Casimir bounds for spins 1 and 5/2 on a polyhedron of 8 triangles and 2 quadrilaterals

Sites 1, 3, 4, 6, 7, 8 have spin s = 5/2; sites 2, 5 have spin s = 1. H = Σ J Sᵢ·Sⱼ over 16 bonds:
J = 3 on 1–2, 2–3, 2–4, 2–7, 3–5, 4–5, 5–6, 5–7
J = −1 on 1–7, 1–8, 3–4, 3–8, 4–7, 6–7, 6–8, 7–8
Bound E₀, the lowest of its 419,904 energies, by splitting H into solvable pieces.

Bounds, including those in the coupled state's steps, are rounded outwards (lower ones down, upper ones up). Gaps, the slack and its shares come from the printed numbers.

If H is a sum of pieces, E₀ is at least the sum of their lowest eigenvalues. S(A) sums the spins on the sites A, so S(A)² = Σ s(s+1) + 2Σ Sᵢ·Sⱼ. Two such spins of sizes a and b, coupled to c (written a ⊗ b → c), have S(A)·S(B) = [c(c+1) − a(a+1) − b(b+1)]/2. Images are under (1 6)(2 5).

Minimizing each bond, E₀ ≥ −8×3×1×(5/2 + 1) − 8×(5/2)×(5/2) = −134. That would need S₂·S(1,3,4,7) = −4×3.5 = −14, below its minimum −11.

A star is a site with some of its neighbours. A linear program shares the couplings among stars:
  3 S₂·S(1,3,4,7) ≥ −3×1×(10 + 1) = −33; likewise S₅·S(3,4,6,7)
  −S₁·S₇ ≥ −(5/2)×(5/2) = −6.25; likewise S₆·S₇
  −S₁·S₈ ≥ −(5/2)×(5/2) = −6.25; likewise S₆·S₈
  −S₃·S₄ ≥ −(5/2)×(5/2) = −6.25
  −S₃·S₈ ≥ −(5/2)×(5/2) = −6.25
  −S₄·S₇ ≥ −(5/2)×(5/2) = −6.25
  −S₇·S₈ ≥ −(5/2)×(5/2) = −6.25
So E₀ ≥ −2×33 − 2×6.25 − 2×6.25 − 6.25 − 6.25 − 6.25 − 6.25 = −116. Triangles such as S(1,2,7)² gain nothing. Bicliques such as S(3,7)·S(2,4,5,8) gain nothing.

Any state's mean energy bounds E₀ from above. A collinear state with 2, 5 down satisfies every bond and gives −8×7.5 − 8×6.25 = −110. In a coupled state Sᵢ acts as gᵢS(A) (projection theorem), with g = 1 at first. Joining A to B adds the energy K times the product S(A)·S(B), where K = Σ J gᵢgⱼ over the bonds between them:
  Align S(3,4,6,7) to 10: g = 1/4, inner bonds −3×1×6.25 = −18.75.
  S(3,4,6,7) with S₅, 10 ⊗ 1 → 9: product (90 − 110 − 2)/2 = −11, K = 4×3×(1/4) = 3, energy −33; g scales by (110 − 11)/90 = 11/10 and −1/10.
  S₁ with S(3…7), 5/2 ⊗ 9 → 23/2: product (143.75 − 8.75 − 90)/2 = 22.5, K = −1×(11/40) = −0.275, energy −6.1875; g scales by (8.75 + 22.5)/143.75 = 5/23 and 18/23.
  S(1,3…7) with S₂, 23/2 ⊗ 1 → 21/2: product (120.75 − 143.75 − 2)/2 = −12.5, K = 3×(5/23) + 3×3×(99/460) = 1191/460, energy −5955/184; g scales by (143.75 − 12.5)/120.75 = 25/23 and −2/23.
  S(1…7) with S₈, 21/2 ⊗ 5/2 → 13: product (182 − 120.75 − 8.75)/2 = 26.25, K = −1×(125/529) − 3×1×(495/2116) < −0.9380, energy < −24.62.
So E₀ ≤ −18.75 − 33 − 6.1875 − 5955/184 − 24.62 < −114.92, with S = 13.

method | certified E₀ | relative gap to −115.5319
16 bonds | ≥ −134.00 | 16%
+ 120 stars | ≥ −116.00 | 0.41%
+ 8 triangles | ≥ −116.00 | 0.41%
+ 23 bicliques | ≥ −116.00 | 0.41%
+ mixtures of S(A)², S(B)², S(A)·S(B) (0.1 s) | ≥ −116.00 | 0.41%
SDP, ⟨O†O⟩ ≥ 0 for O linear in the spins (18 moments, <0.1 s) | ≥ −170.40 | 47%
SDP, O quadratic (244 moments, <0.1 s) | ≥ −115.5395 | 0.0066%
collinear | ≤ −110.00 | 4.8%
coupled | ≤ −114.92 | 0.53%
matrix-product state (15 multiplets kept, S = 13, 0.5 s) | ≤ −115.5319 | 0

Uncertified ⟨Sᵢ·Sⱼ⟩, averaged over images, in the matrix-product state (coupled state in brackets): −2.75 (−2.73) on 1–2, 6.22 (6.22) on 1–7, 6.21 (6.17) on 1–8, −2.74 (−2.72) on 2–3, −2.76 (−2.72) on 2–4, −2.72 (−2.72) on 2–7, 6.25 (6.25) on 3–4, 6.18 (6.14) on 3–8, 6.25 (6.25) on 4–7, 6.19 (6.14) on 7–8. The last split's slack, −115.5319 + 116 = 0.4681, divides among its pieces by how far their means in that state (from unrounded correlations) exceed their minima:
piece | mean | minimum | share with images
3 S₂·S(1,3,4,7) | −32.904 | −33 | 41%
−S₃·S₈ | −6.178 | −6.25 | 15%
−S₁·S₇ | −6.215 | −6.25 | 15%
−S₁·S₈ | −6.215 | −6.25 | 15%
−S₇·S₈ | −6.187 | −6.25 | 13%
−S₄·S₇ | −6.2489 | −6.25 | <0.5%
−S₃·S₄ | −6.2497 | −6.25 | <0.5%
Rounding makes the shares total 99%.